Enclosing the natural occupation numbers of H₃CZnH

H₃CZnH has C–Zn–H′ in that order along the threefold axis z, and one H in the yz plane. It has C–H = 1.10 Å, C–Zn = 1.95 Å, Zn–H′ = 1.55 Å and ∠HCZn = 111°. Ĥ is the Coulomb Hamiltonian of 8 electrons (32 more are frozen) in 7 orbitals: 5e⁴ 9a₁² 10a₁² of Hartree–Fock (RHF) in cc-pVDZ, and the span of their 3 most occupied MP2 natural virtuals. Its rounded integrals define a finite-basis problem, not the continuum one. Energies are in mEh, with totals counted from E(RHF) = −1818.011 Eh. The Fock levels are 5e −523 (54% on C), 9a₁ −445 (49% on Zn), 10a₁ −375 (48% on C), 11a₁ 451 (54% on Zn) and 6e 611 (55% on H). Percentages are uncertified weights of orbitals on sets of like atoms and, below, of vectors in excitations i → a of the RHF determinant (only the largest are listed).

ψ is the lowest of 260 ¹A′ states (in Cs), and n₁ ≥ … ≥ n₇ are the eigenvalues of its spin-summed one-electron density matrix. Given sharp floors L under its energy and β under the next level, bound them from the energies E and occupations of trial states φ: the normalized Møller–Plesset wavefunctions through a given order. Bounds are rounded outwards. Widths are taken from the printed bounds; other table entries, intermediate steps and diagnostics use unrounded values.

As an exception, sums of occupations come from their rounded bounds. The margin (±) from Weyl's inequality is rounded up.

The second ¹A′ level (81% 10a₁ → 11a₁), rounded down, is β = 547. A verified Cholesky factorization of Ĥ − β plus a rank-one term proves that only ψ lies below it (this step needs the whole matrix, and is not timed below). A converged Temple bound gives L ≈ −40.9472. By Eckart, the angle between φ and ψ has sin²θ ≤ (E − L)/(β − L). Half of any orbital's occupation is a probability, sin²α, and no measurement separates two states by more than their angle, so α moves by at most θ. By min–max this holds for each n_k.

Order 1 lies 2.9400 above L, so θ ≤ arcsin √(2.9400/587.947) ≈ 0.07078. Its n₅ = 0.0123 has α = 0.0786, so ψ's lies between 2 sin²(0.0786 − θ) and 2 sin²(0.0786 + θ), in [0.0001, 0.0444]. Its n₄ = 1.9877 has α = 1.4924, so ψ's lies between 2 sin²(1.4924 − θ) and 2 sin²(1.4924 + θ), in [1.955, 2]. Weyl's inequality with the trace distance gives only n₅ = 0.0123 ± 0.142, which does not even prove it positive. The last column divides by the uncertified true n₅ = 0.0190.
φ | dimension | ms to find φ | E − L | θ ≤ | true θ (uncertified) | n₄ of φ | of ψ | n₅ of φ | of ψ | width/n₅
RHF | 1 | <0.1 | 40.9 | 0.268 | 0.16 | 2 | [1.860, 2] | 0 | [0, 0.140] | 7.4
order 1 | 51 | 0.1 | 2.94 | 0.0708 | 0.045 | 1.9877 | [1.955, 2] | 0.0123 | [0.0001, 0.0444] | 2.3
order 2 | 222 | 0.2 | 0.360 | 0.0248 | 0.016 | 1.9827 | [1.972, 1.991] | 0.0169 | [0.009, 0.028] | 1.0
order 3 | 260 | 0.2 | 0.0514 | 0.00935 | 0.0062 | 1.9811 | [1.9772, 1.9846] | 0.0182 | [0.0148, 0.0220] | 0.38
order 4 | 260 | 0.3 | 0.00772 | 0.00363 | 0.0024 | 1.9806 | [1.9791, 1.9820] | 0.0187 | [0.0173, 0.0202] | 0.15
order 6 | 260 | 0.3 | 0.000186 | 0.000564 | 0.00037 | 1.9803 | [1.98007, 1.98053] | 0.0189 | [0.01871, 0.01916] | 0.024

With order 6's θ ≤ 0.000564:
occupation | φ's natural orbital | in φ | α | in ψ
n₁ | 86% 9a₁ | 1.99882 | 1.54654 | [1.99876, 1.99888]
n₂, n₃ | 100% 5e | 1.98473 | 1.48330 | [1.98452, 1.98493]
n₄ | 86% 10a₁ | 1.98030 | 1.47138 | [1.98007, 1.98053]
n₅ | 100% 11a₁ | 0.01893 | 0.09745 | [0.01871, 0.01916]
n₆, n₇ | 100% 6e | 0.01625 | 0.09025 | [0.01604, 0.01645]

The weak occupations, from n₅ on, add up to [0.0507, 0.0521], while 8 less the others gives [0.0507, 0.0522]. Provably none lies between 0.02 and 1.98, a common rule for choosing active orbitals. Lowering L by 0.1 would widen n₅ to [0.014, 0.025], by 1 to [0.006, 0.039] and by 10 to [0, 0.102].

Varying C–Zn, with new orbitals, order 6 gives:
C–Zn | E − L | β − L | θ ≤ | n₄ of φ | of ψ | n₅ of φ | of ψ
1.70 Å | 0.000126 | 636 | 0.000446 | 1.9844 (10a₁) | [1.98424, 1.98456] | 0.0160 (6e) | [0.01582, 0.01614]
1.95 Å | 0.000186 | 588 | 0.000564 | 1.9803 (10a₁) | [1.98007, 1.98053] | 0.0189 (11a₁) | [0.01871, 0.01916]
2.30 Å | 0.000390 | 477 | 0.000905 | 1.9672 (10a₁) | [1.96674, 1.96766] | 0.0328 (11a₁) | [0.03230, 0.03323]
2.60 Å | 0.000856 | 394 | 0.00148 | 1.9462 (10a₁) | [1.9452, 1.9472] | 0.0541 (11a₁) | [0.0531, 0.0551]
3.10 Å | 0.00232 | 301 | 0.00278 | 1.8786 (10a₁) | [1.8759, 1.8813] | 0.1219 (11a₁) | [0.1192, 0.1246]

So n₅ rises at each step from 1.70 Å to 3.10 Å.